A quantum dot of 22 unit cubes in four layers

Layer 1:
· · · ·
· · · ·
· · · ·
A · · ·

Layer 2:
B C · ·
D E · ·
F G · ·
H I · ·

Layer 3:
J K · ·
L M N ·
O P Q ·
R S T U

Layer 4:
· · · ·
· · · ·
· V · ·
· · · ·

Layers are stacked along z, with x to the right and y up the page. Bound the lowest eigenvalue λ of the continuum −∇² in the union of A to V, with ψ = 0 on its surface. Where is the coarse lower bound's slack?

Bounds are rounded outwards (lower ones down, upper ones up). Gaps come from the printed bounds.

Enlarging the dot lowers λ, so the enclosing 4×4×4 box gives λ ≥ π²(1/16 + 1/16 + 1/16) ≥ 1.850. The ball of the same volume 22, with a radius just under 1.7383, lies lower too (Faber–Krahn), so λ ≥ π²/1.7383² ≥ 3.266. Along a wall-to-wall chord of length ℓ, the kinetic energy is at least π²/ℓ² per unit probability. Summed over the axis-parallel chords through a point, 1/ℓ² is 1/16 + 1/16 + 1/9 = 17/72 in R; 1/16 + 1/9 + 1/9 = 41/144 in P; 1/16 + 1/16 + 1/4 = 3/8 in S; 1/16 + 1/9 + 1/4 = 61/144 in G, H, L, M and O; 1/16 + 1/4 + 1/4 = 9/16 in B, C, D, E, F, I, J and K; 1/16 + 1/9 + 1 = 169/144 in T; and no less in A, N, Q, U and V. So λ ≥ 17π²/72 ≥ 2.330.

A plane section, which costs at least its own lowest level (certified separately), can replace two of the chords. Each cube then pays for its section and for the chord normal to it.

normal | sections and their lower bounds | a cheapest cube | λ ≥
x | CEGIKMPSV 2.88; ABDFHJLOR 3.04; NQT 10.96; U 19.73 | S: 2.88 + π²/16 | 3.49
y | FGOPQV 4.31; AHIRSTU 4.48; DELMN 4.69; BCJK 4.93 | F: 4.31 + π²/16 | 4.92
z | JKLMNOPQRSTU 1.93; BCDEFGHI 3.08; A, V 19.73 | P: 1.93 + π²/9 | 3.02

The inscribed 2×4×2 box BCDEFGHIJKLMOPRS gives λ ≤ 9π²/16 ≤ 5.552. A better trial state mixes the normalized ground states of three boxes, each extended by zero: u₁ on BCDEFGHIJKLMOPRS (2×4×2, level 5.552), u₂ on LMNOPQRST (3×3×1, level 12.07) and u₃ on GPV (1×1×3, level 20.84). Where they overlap, (∫uᵢuⱼ, ∫∇uᵢ·∇uⱼ) is (0.433, 1.82) for u₁u₂; (0.281, 1.18) for u₁u₃; (0.367, 1.21) for u₂u₃. These are rounded to the safe side, and ψ = 20u₁ + 2u₂ + u₃ has ∫ψ² ≥ 452.348 and ∫|∇ψ|² ≤ 2487.56, so λ ≤ 5.500.

Hersch's method gives each shared face its own number p, and adds p∫ψ² over that face to the energy on one side and −p∫ψ² on the other, which changes nothing in total. Each cube then separates into intervals with these Robin coefficients at their ends (∞ at walls), and λ is at least the lowest cube's level. The table gives each interval's two coefficients and its ground state, with rounded constants and coordinates measured within the cube, and adds up the exact levels, each rounded down.

cube | x ends: ground state | y | z | level ≥
A | (∞, ∞): sin(πx) | (∞, ∞): sin(πy) | (∞, −3.8): sinh(3.80z) | 9.86 + 9.86 − 14.42 = 5.30
B | (∞, −0.1): sin(1.50x) | (−0.9, ∞): sin(0.542(1−y)) | (∞, 0): sin(πz/2) | 2.26 + 0.29 + 2.46 = 5.01
C | (0.1, ∞): sin(1.63(1−x)) | (−1, ∞): (1−y) | (∞, 0): sin(πz/2) | 2.66 + 2.46 = 5.12
D | (∞, −0.2): sin(1.43x) | (−0.1, 0.9): cos(0.746y + 0.13) | (∞, 0): sin(πz/2) | 2.05 + 0.55 + 2.46 = 5.06
E | (0.2, ∞): sin(1.69(1−x)) | (−0.1, 1): cos(0.781y + 0.13) | (∞, −0.4): sin(1.26z) | 2.85 + 0.60 + 1.59 = 5.04
F | (∞, −0.2): sin(1.43x) | (0.5, 0.1): cos(0.734y − 0.60) | (∞, 0): sin(πz/2) | 2.05 + 0.53 + 2.46 = 5.04
G | (0.2, ∞): sin(1.69(1−x)) | (0.6, 0.1): cos(0.782y − 0.65) | (∞, −0.4): sin(1.26z) | 2.85 + 0.61 + 1.59 = 5.05
H | (∞, −0.1): sin(1.50x) | (∞, −0.5): sin(1.17y) | (3.8, −0.1): sin(1.18z + 0.30) | 2.26 + 1.35 + 1.40 = 5.01
I | (0.1, ∞): sin(1.63(1−x)) | (∞, −0.6): sin(1.05y) | (∞, −0.5): sin(1.17z) | 2.66 + 1.10 + 1.35 = 5.11
J | (∞, −0.2): sin(1.43x) | (−0.8, ∞): sin(0.759(1−y)) | (0, ∞): cos(πz/2) | 2.05 + 0.57 + 2.46 = 5.08
K | (0.2, ∞): sin(1.69(1−x)) | (−1.1, ∞): sinh(0.553(1−y)) | (0, ∞): cos(πz/2) | 2.85 − 0.31 + 2.46 = 5.00
L | (∞, −0.2): sin(1.43x) | (−0.1, 0.8): cos(0.707y + 0.14) | (0, ∞): cos(πz/2) | 2.05 + 0.49 + 2.46 = 5.00
M | (0.2, 2.6): sin(1.27(1−x) + 0.45) | (−0.4, 1.1): sin(0.459(1−y) + 0.39) | (0.4, ∞): sin(1.79(1−z)) | 1.61 + 0.21 + 3.20 = 5.02
N | (−2.6, ∞): sinh(2.57(1−x)) | (−0.2, ∞): sin(1.43(1−y)) | (∞, ∞): sin(πz) | −6.61 + 2.05 + 9.86 = 5.30
O | (∞, −0.3): sin(1.35x) | (0.8, 0.1): cos(0.863y − 0.75) | (0, ∞): cos(πz/2) | 1.82 + 0.74 + 2.46 = 5.02
P | (0.3, 2.4): sin(1.30(1−x) + 0.50) | (1, 0.4): cos(1.09y − 0.74) | (0.4, 3.8): sin(1.47(1−z) + 0.37) | 1.69 + 1.19 + 2.15 = 5.03
Q | (−2.4, ∞): sinh(2.36(1−x)) | (0.8, 0.2): cos(0.926y − 0.71) | (∞, ∞): sin(πz) | −5.56 + 0.85 + 9.86 = 5.15
R | (∞, −0.3): sin(1.35x) | (∞, −0.8): sin(0.759y) | (0.1, ∞): sin(1.63(1−z)) | 1.82 + 0.57 + 2.66 = 5.05
S | (0.3, 2.3): sin(1.29(1−x) + 0.51) | (∞, −1): y | (0.5, ∞): sin(1.84(1−z)) | 1.66 + 3.37 = 5.03
T | (−2.3, 3.8): sinh(2.29(1−x) + 0.70) | (∞, −0.8): sin(0.759y) | (∞, ∞): sin(πz) | −5.24 + 0.57 + 9.86 = 5.19
U | (−3.8, ∞): sinh(3.80(1−x)) | (∞, ∞): sin(πy) | (∞, ∞): sin(πz) | −14.42 + 9.86 + 9.86 = 5.30
V | (∞, ∞): sin(πx) | (∞, ∞): sin(πy) | (−3.8, ∞): sinh(3.80(1−z)) | 9.86 + 9.86 − 14.42 = 5.30

Hence λ ≥ 5.00, set by K and L, which beats the planes' 4.92. Subdividing tightens this. Each row below uses the optimal p on its grid for the lower bound, and Rayleigh–Ritz with piecewise triquadratic functions for the upper one. Graded parts grow as 1:3:5 from both ends.

parts per side | numbers p | functions | lower | upper | gap/upper | time
1 | 36 | 79 | 5.05 | 5.34 | 5.4% | 10 ms
2 equal | 408 | 975 | 5.12 | 5.29 | 3.2% | 70 ms
4 equal | 3744 | 9439 | 5.191 | 5.266 | 1.4% | 1.3 s
4 graded | 3744 | 9439 | 5.211 | 5.262 | 0.97% | 1.6 s
6 graded | 13176 | 33839 | 5.233 | 5.258 | 0.48% | 19 s

With undivided cubes, the best p makes all 22 levels equal, and their Lagrange multipliers act as probabilities. On the best trial state the 22 inequalities have a total slack of 5.258 − 5.05 ≈ 0.21. The shares, uncertified, are:

cube | multiplier | trial probability | slack
P | 17.7% | 15.0% | 49.5%
M | 11.5% | 11.2% | 21.4%
G | 10.1% | 10.4% | 3.1%
O | 9.3% | 10.0% | 1.7%
F | 8.8% | 9.2% | 0.5%
E | 8.4% | 9.0% | 2.4%
L | 7.4% | 8.6% | 0.2%
D | 7.3% | 8.2% | 0.2%
S | 3.8% | 3.3% | 6.2%
I | 2.7% | 2.5% | 1.2%
H | 2.6% | 2.4% | 4.4%
R | 2.2% | 2.3% | 0.1%
K | 1.6% | 1.8% | 0.5%
C | 1.5% | 1.7% | 0.1%
J | 1.4% | 1.7% | <0.1%
B | 1.4% | 1.6% | <0.1%
Q | 1.1% | 0.5% | 2.4%
N | 0.5% | 0.3% | 2.4%
V | 0.4% | 0.2% | 2.6%
T | 0.2% | 0.1% | 0.6%
A | 0.1% | <0.1% | 0.5%
U | <0.1% | <0.1% | <0.1%